Lowest energy at 3/2 flux quanta per cell in an oblique lattice with plane group p1

A spinless charge in the infinite plane has H = (−i∇ − A)² + V, with

V = −0.3 C₁ − 0.2 C₂ + 0.3 C₃
C₁ = sin x
C₂ = sin y
C₃ = sin(x − y)

The coordinates are the phases bᵢ·r of the cell's reciprocal basis, so ∇² = ∂x² + 0.5∂x∂y + 1.5∂y², with energies in units of ħ²b₁²/2m. Reciprocal vectors G = (h, j) have integer entries, and |G|² = h² + 0.5hj + 1.5j². Lengths are in units of 1/b₁. The field B = curl A is uniform, and B times the cell's area is 2π × 3/2. Bound the bottom E₀ of the spectrum.

Bounds are rounded outwards (lower ones down, upper ones up) unless marked ≈, and the factors exp(−X/2) and √(1 − exp(−X)) below are rounded up. Percentages come from the printed numbers.

The cell's area is 4π²/√1.4375, so B ≈ 0.2862301, and without V the Landau levels are (2n + 1)B. Term by term V ≥ −(0.3×1 + 0.2×1 + 0.3×1) = −0.8, and subdividing the cell proves V ≥ v = −0.698. Hence E₀ ≥ B + v ≥ −0.412. By the diamagnetic inequality, E₀ is also at least its value with no field, which plane waves put above −0.080. To mix the two, let K = (−i∇ − A)² ≥ B and write H = 0.5K + (0.5K + V). The bracket is at least the bottom of −0.5∇² + V, which plane waves put above −0.152. So E₀ ≥ 0.5B − 0.152 ≥ −0.009, better than either.

Let P project on the lowest Landau level. It turns a wave exp(iG·r) into exp(−X/2) times a unitary, with X = |G|²/2B. These are the waves of V and V²:

wave | G² | sum of coefficients' sizes ≤ | X | exp(−X/2) ≤
C₁ | 1 | 1 | 1.747 | 0.418
C₂ | 1.5 | 1 | 2.62 | 0.270
C₃ | 2 | 1 | 3.49 | 0.175
C₄ = cos x | 1 | 1 | 1.747 | 0.418
C₅ = cos y | 1.5 | 1 | 2.62 | 0.270
C₆ = cos(x − y) | 2 | 1 | 3.49 | 0.175
C₇ = cos(x + y) | 3 | 1 | 5.24 | 0.073
C₈ = cos 2x | 4 | 1 | 6.99 | 0.031
C₉ = cos(2x − y) | 4.5 | 1 | 7.86 | 0.020
C₁₀ = cos(x − 2y) | 6 | 1 | 10.5 | 0.006
C₁₁ = cos 2y | 6 | 1 | 10.5 | 0.006
C₁₂ = cos(2x − 2y) | 8 | 1 | 14.0 | 0.001

So ‖PVP‖ ≤ 0.3×0.418 + 0.2×0.27 + 0.3×0.175 = 0.2319. Each wave leaks out of the level with amplitude √(1 − exp(−X)), so the squared coupling to higher levels is at most (0.3×0.909 + 0.2×0.963 + 0.3×0.985)² ≤ 0.579. It's also at most ‖PV²P‖, and
V² = 0.11 + 0.06 C₄ − 0.09 C₅ + 0.06 C₆ − 0.06 C₇ − 0.045 C₈ + 0.09 C₉ − 0.06 C₁₀ − 0.02 C₁₁ − 0.045 C₁₂
makes that at most 0.11 + 0.06×0.418 + 0.09×0.27 + 0.06×0.175 + 0.06×0.073 + 0.045×0.031 + 0.09×0.02 + 0.06×0.006 + 0.02×0.006 + 0.045×0.001 ≤ 0.178. The two blocks of H are at least B − 0.2319 ≥ 0.0543 and 3B + v ≥ 0.1606. The 2×2 matrix with that diagonal and squared coupling 0.178 gives E₀ ≥ −0.318, which is no improvement. From above, the level's Gaussian state damps each wave by exp(−X). Centred at (1/2, 2/3)π, where C₁ ≈ 1.00, C₂ ≈ 0.87 and C₃ ≈ −0.50, it gives E₀ ≤ 0.217.

The unitaries for (1, 0) and (0, 1) commute up to exp(±2πi × 2/3), so they reduce to 3×3 clock and shift matrices, times phases exp(iθ₁) and exp(iθ₂). Now let P keep N levels. At each θ, Ritz's method gives an upper bound. Any E < (2N + 1)B + v is a lower one if no eigenvalue falls below it on subtracting [PV²P − (PVP)²]/[(2N + 1)B + v − E] (Schur). The best state's energy is stationary in θ, so a grid of half-spacing δ misses it by at most ½Σ|V(G)|(|h| + |j|)²δ² ≈ 0.850δ², an allowance that the lower bounds include.

N | (2N + 1)B + v | E₀ ≥ | E₀ ≤ | width/(B − E₀) | allowance for θ | time
1 | 0.16 | −0.179 | 0.146 | 166% | 0.0029 | 0.2 s
2 | 0.73 | 0.014 | 0.138 | 63% | 0.0029 | 0.2 s
4 | 1.88 | 0.080 | 0.104 | 12% | 0.00032 | 0.6 s
8 | 4.17 | 0.08989 | 0.09064 | 0.38% | 3.6×10⁻⁵ | 1.4 s
20 | 11.04 | 0.090072 | 0.090110 | 0.019% | 3.6×10⁻⁵ | 5.3 s

So 0.090072 ≤ E₀ ≤ 0.090110, and the lattice lowers the energy by between 0.196120 and 0.196159. The lowest level's upper bound alone finds 72% of the proved 0.196120. At other fields:

flux quanta | B | E₀ | B − E₀
0 | 0 | [−0.080, −0.079] | [0.079, 0.080]
1 | 0.1908 | [0.020, 0.021] | [0.169, 0.171]
3/2 | 0.2862301 | [0.090072, 0.090110] | [0.196120, 0.196159]
4 | 0.7633 | [0.435, 0.436] | [0.327, 0.329]